Is there a complete gap above band 4 of a body-centred tetragonal lattice with space group I4₁?

An atom in the infinite continuum has H = −∇² + V with

V = −3 (cos x cos z − cos y sin z) + 2 [cos(2x + y) cos z + cos(x − 2y) sin z].

The coordinates are the phases bᵢ·r of the conventional cell's reciprocal basis, so ∇² = ∂x² + ∂y² + 0.75∂z², with energies in units of ħ²b₁²/2m. Reciprocal vectors G = (h, j, l) have integer entries with h + j + l even, and |G|² = h² + j² + 0.75l². Bound Δ = min E₅(k) − max E₄(k), over the whole Brillouin zone of the primitive cell.

Bounds are rounded outwards (lower ones down, upper ones up), and squared distances are rounded up. Percentages and bounds on Δ come from the printed numbers, unless marked “before rounding” or “by slope”.

Term by term V ≥ −(3×2 + 2×2) = −10, and subdividing the cell proves V ≥ v = −5.66.

Symmetry and time reversal leave 1/8 of the zone, a polyhedron with corners Γ = (0, 0, 0), (1/2, 1/2, 0), (1/2, −1/2, 0), (1/2, 1/2, 1/2), (1/2, −1/2, 1/2), (0, 0, 1), (7/8, 1/8, 0), (7/8, −1/8, 0), (1/8, 1/8, 1) and (1/8, −1/8, 1), where |k|² ≤ 25/32. Plane waves up to a cutoff give upper bounds. On the rest H(k) ≥ d(G) = (|G| − |k|max)² − 5.66. If every d exceeds 0.6, subtracting Σ V|G⟩⟨G|V/(d − 0.6) over them (Schur) gives a lower matrix, whose levels below 0.6 are lower bounds at every k. Where a coarse search puts the edges, the two matrices give:

G² up to | waves | least d | E₄ at (0, 0, 1) | E₅ at Γ
5 | 27 | (√5.75 − 0.884)² − 5.66 ≈ −3.4 | ≤ 0.372, no lower bound | ≤ 0.594, no lower bound
8 | 63 | (√9.75 − 0.884)² − 5.66 ≈ −0.6 | ≤ −0.030, no lower bound | ≤ 0.330, no lower bound
14 | 145 | (√15.75 − 0.884)² − 5.66 ≈ 3.9 | [−0.251, −0.160] | [0.176, 0.208]
23.75 | 305 | (√25.75 − 0.884)² − 5.66 ≈ 11.9 | [−0.1897, −0.1875] | [0.19838, 0.19925]
32 | 471 | (√34 − 0.884)² − 5.66 ≈ 18.8 | [−0.18865, −0.18852] | [0.198787, 0.198862]

With 471 waves, the symmetry points and corners show that Δ ≤ 0.199 + 0.189 = 0.388:

k | levels for V = 0 | lower bands, roughly | E₄ | E₅
Γ | 0, 7/4 (×8) | −2.01, −1.27, −0.70 | [−0.701, −0.700] | [0.198, 0.199]
(1/2, 0, 1/2) | 7/16 (×2), 23/16 (×4) | −1.87, −1.55, −0.84 | [−0.460, −0.459] | [0.318, 0.320]
(1/2, 1/2, 0) | 1/2 (×2), 5/4 (×4) | −1.78, −1.70, −0.76 | [−0.495, −0.493] | [0.320, 0.321]
(1/2, 1/2, 1/2) | 11/16 (×4), 35/16 (×4) | −1.74, −1.74, −0.65 | [−0.647, −0.646] | [0.535, 0.536]
(0, 0, 1) | 3/4 (×2), 1 (×4) | −1.70, −1.70, −1.09 | [−0.189, −0.188] | [0.391, 0.392]
(7/8, 1/8, 0) | 25/32 (×4), 41/32 (×2) | −1.71, −1.70, −1.06 | [−0.225, −0.224] | [0.386, 0.387]

In between, use that H(k) − |k|² is affine in k. Cut the domain into seven cells and freeze the four lowest states of each centre. Their top Ritz value is at least E₄ and convex in k, so the corners prove E₄ ≤ 0.183:

corners (worst 6 cells) | top Ritz value there
Γ, (1/2, 1/2, 1/2), (1/2, −1/2, 1/2), (7/8, −1/8, 0) | −0.223, 0.057, −0.090, 0.183
Γ, (1/2, 1/2, 1/2), (1/2, −1/2, 1/2), (1/8, −1/8, 1) | −0.235, −0.030, −0.047, 0.171
Γ, (1/2, 1/2, 1/2), (7/8, 1/8, 0), (7/8, −1/8, 0) | −0.064, −0.111, −0.020, 0.138
Γ, (1/2, 1/2, 0), (1/2, 1/2, 1/2), (7/8, 1/8, 0) | −0.112, −0.398, −0.326, 0.137
Γ, (1/2, 1/2, 1/2), (1/8, 1/8, 1), (1/8, −1/8, 1) | −0.109, −0.176, −0.011, 0.132
Γ, (1/2, −1/2, 0), (1/2, −1/2, 1/2), (7/8, −1/8, 0) | −0.167, −0.361, −0.361, 0.101

For E₅, cut the domain afresh, and in each cell add to the lower matrix a large multiple of the projector on the centre's four lowest states. That has rank four, so the least eigenvalue μ is still at most E₅. For any point c, μ − |k − c|² is concave in k, so its least value at the corners bounds the whole cell. With rounded entries this gives E₅ ≥ −0.247:

corners (worst 6 cells) | μ there | c | squared distance to c | least difference
Γ, (0, 0, 1), (1/8, 1/8, 1), (1/8, −1/8, 1) | −0.228, 0.346, 0.336, 0.335 | (0.02, 0, 0.14) | 0.016, 0.556, 0.582, 0.582 | −0.247
Γ, (1/2, 1/2, 1/2), (1/8, 1/8, 1), (1/8, −1/8, 1) | −0.198, 0.337, 0.291, 0.219 | (0.03, −0.03, 0.23) | 0.042, 0.557, 0.478, 0.463 | −0.244
Γ, (1/2, 1/2, 1/2), (1/2, −1/2, 1/2), (1/8, −1/8, 1) | −0.135, 0.282, 0.254, 0.200 | (0.07, −0.01, 0.28) | 0.064, 0.482, 0.462, 0.406 | −0.208
Γ, (1/2, 1/2, 1/2), (1/2, −1/2, 1/2), (7/8, −1/8, 0) | −0.052, 0.181, 0.202, 0.213 | (0.3, 0.01, 0.2) | 0.121, 0.348, 0.368, 0.379 | −0.173
Γ, (1/2, 1/2, 1/2), (7/8, 1/8, 0), (7/8, −1/8, 0) | −0.046, 0.207, 0.316, 0.201 | (0.31, 0.06, 0.09) | 0.106, 0.356, 0.330, 0.360 | −0.159
Γ, (1/2, −1/2, 0), (1/2, −1/2, 1/2), (7/8, −1/8, 0) | −0.010, 0.287, 0.320, 0.216 | (0.31, −0.05, 0) | 0.099, 0.239, 0.427, 0.325 | −0.109

Conversely, E₄ ≥ −0.18865 at (0, 0, 1) and E₅ ≤ 0.198862 at Γ, so Δ ≤ 0.387512. The slack is the distance to that, as a share of its size. Now bisect the worst cell repeatedly, each half keeping its parent's bound if that is better. Here the corner values and distances aren't rounded. For comparison, the last column uses only that √(E + 5.66) has slope at most 1 in k, with at least as many cells.

cells | max E₄ ≤ | min E₅ ≥ | Δ ≥ | slack | time | Δ ≥, by slope
7 + 7 | 0.183 | −0.244 | −0.427 | 210% | 3.5 s | −5.639
40 + 40 | −0.049 | 0.067 | 0.116 | 70% | 31 s | −3.142
200 + 200 | −0.1849 | 0.1977 | 0.3826 | 1.3% | 170 s | −1.418
800 + 200 | −0.1885 | 0.1977 | 0.3862 | 0.34% | 240 s | −0.575

So 0.3862 ≤ Δ ≤ 0.387512, and the gap is complete. Before rounding, the cutoff's uncertainty in the two levels behind the upper bound makes up 16% of this interval. Discarding the cells whose bounds rule them out puts the maximum within 0.12 of (0, 0, 1), up to symmetry.

The same proof at other depths gives:

V scaled by | max E₄ | min E₅ | Δ
0.25 | [1.405, 1.446] | [1.103, 1.104] | [−0.343, −0.301]
0.5 | [0.905, 0.950] | [1.066, 1.086] | [0.116, 0.181]
0.75 | [0.400, 0.428] | [0.732, 0.767] | [0.304, 0.367]
1 | [−0.18865, −0.1885] | [0.1977, 0.198862] | [0.3862, 0.387512]

The gap opens between 0.25 and 0.5 times this depth.